Five strictly correlated electrons in a row of three model atoms

On a continuous line, the density ρ is a sum of normalized peaks, with weights 2.9 for exp(−2|x|), 1.1 for exp(−1.5|x − 2|) and 1 for exp(−|x − 8|). Pairs at distance d repel with w = 1/d. V is the least mean repulsion of any plan, a joint distribution of the five positions with density ρ.

Bounds on the repulsion are rounded outwards (lower ones down, upper ones up), but the terms of a sum to the nearest. Gaps come from the printed numbers.

Let N(x) be the mean number to the left of x. For falling, convex w, Seidl's plan is optimal (Colombo, De Pascale and Di Marino): draw t uniformly from (0, 1), and put the electrons where N(x) = t, t + 1, t + 2, t + 3 and t + 4. It keeps the count in every interval as steady as whole numbers allow. Here the electrons' territories meet at x = −0.20, 0.22, 1.33 and 4.44.

To bound its energy, cut t into K equal slices. Since w is convex, a pair's mean repulsion in a slice is at least w at its mean distance (Jensen), and at most the chord of w there, drawn across all distances that the positions' ranges allow (w at the least, if they are unbounded). For K = 5, with the chords from unrounded positions:
t | ranges of the positions | mean positions | repulsion ≥ | ≤
0 to 0.2 | −∞ to −1.01, −0.20 to −0.10, 0.22 to 0.33, 1.33 to 1.69, 4.44 to 7.09 | −1.511, −0.149, 0.273, 1.518, 6.202 | 0.734 + 0.561 + 0.330 + 0.130 + 2.370 + 0.600 + 0.157 + 0.803 + 0.169 + 0.213 ≥ 6.06 | 7.22
0.2 to 0.4 | −1.01 to −0.66, −0.10 to −0.03, 0.33 to 0.48, 1.69 to 1.97, 7.09 to 7.78 | −0.811, −0.065, 0.403, 1.840, 7.471 | 1.340 + 0.824 + 0.377 + 0.121 + 2.137 + 0.525 + 0.133 + 0.696 + 0.141 + 0.178 ≥ 6.47 | 6.78
0.4 to 0.6 | −0.66 to −0.45, −0.03 to 0.04, 0.48 to 0.68, 1.97 to 2.24, 7.78 to 8.22 | −0.548, 0.008, 0.572, 2.096, 8.000 | 1.799 + 0.893 + 0.378 + 0.117 + 1.773 + 0.479 + 0.125 + 0.656 + 0.135 + 0.169 ≥ 6.52 | 6.80
0.6 to 0.8 | −0.45 to −0.31, 0.04 to 0.12, 0.68 to 0.95, 2.24 to 2.69, 8.22 to 8.92 | −0.3772, 0.0823, 0.8063, 2.4377, 8.5301 | 2.176 + 0.845 + 0.355 + 0.112 + 1.381 + 0.425 + 0.118 + 0.613 + 0.129 + 0.164 ≥ 6.31 | 6.62
0.8 to 1 | −0.31 to −0.20, 0.12 to 0.22, 0.95 to 1.33, 2.69 to 4.44, 8.92 to ∞ | −0.25, 0.17, 1.14, 3.25, 9.92 | 2.381 + 0.719 + 0.286 + 0.098 + 1.031 + 0.325 + 0.103 + 0.474 + 0.114 + 0.150 ≥ 5.68 | 6.19

Averaging over the slices, with the last upper bound standing for V in gap/V:
K | V ≥ | V ≤ | gap/V | time
1 | 5.71 | no bound | – | 0.01 s
2 | 6.07 | 9.37 | 53% | 0.02 s
5 | 6.208 | 6.722 | 8.2% | 0.04 s
20 | 6.250 | 6.294 | 0.70% | 0.1 s
100 | 6.2545 | 6.2578 | 0.053% | 0.6 s
500 | 6.25489 | 6.25522 | 0.0053% | 3 s

The dual certificate is the Kantorovich potential u, whose slope at x is the leftward force from the other electrons when one is at x. With u(−∞) = 0, uncertified and from unrounded positions:
x | ρ | N(x) | the others | u′ | u
−2 | 0.055 | 0.028 | −0.2, 0.2, 1.4, 5.3 | 0.61 | 1.46
−1 | 0.40 | 0.202 | −0.1, 0.3, 1.7, 7.1 | 1.96 | 2.55
0 | 2.9 | 1.478 | −0.6, 0.5, 2.1, 8.0 | 0.48 | 6.58
1 | 0.58 | 2.827 | −0.3, 0.1, 2.8, 9.1 | −1.61 | 3.23
2 | 0.88 | 3.425 | −0.6, 0.0, 0.5, 7.8 | −0.81 | 2.14
3 | 0.19 | 3.877 | −0.3, 0.2, 1.1, 9.4 | −0.47 | 1.50
4 | 0.051 | 3.981 | −0.2, 0.2, 1.3, 11.3 | −0.24 | 1.16
5 | 0.034 | 4.019 | −2.2, −0.2, 0.2, 1.4 | −0.18 | 0.95
6 | 0.070 | 4.066 | −1.6, −0.2, 0.3, 1.5 | −0.12 | 0.81
7 | 0.18 | 4.184 | −1.0, −0.1, 0.3, 1.7 | −0.09 | 0.70
8 | 0.50 | 4.500 | −0.5, 0.0, 0.6, 2.1 | −0.08 | 0.62
9 | 0.18 | 4.816 | −0.3, 0.1, 1.0, 2.7 | −0.07 | 0.55
10 | 0.068 | 4.932 | −0.2, 0.2, 1.2, 3.4 | −0.06 | 0.49
11 | 0.025 | 4.975 | −0.2, 0.2, 1.3, 3.9 | −0.05 | 0.44

Moving the peaks, with their shapes fixed (K = 200):
centres | V ≥ | V ≤
0, 1, 4 | 8.4372 | 8.4387
0, 1.5, 6 | 7.0753 | 7.0767
0, 3, 12 | 5.3732 | 5.3744
0, 4, 16 | 4.9446 | 4.9459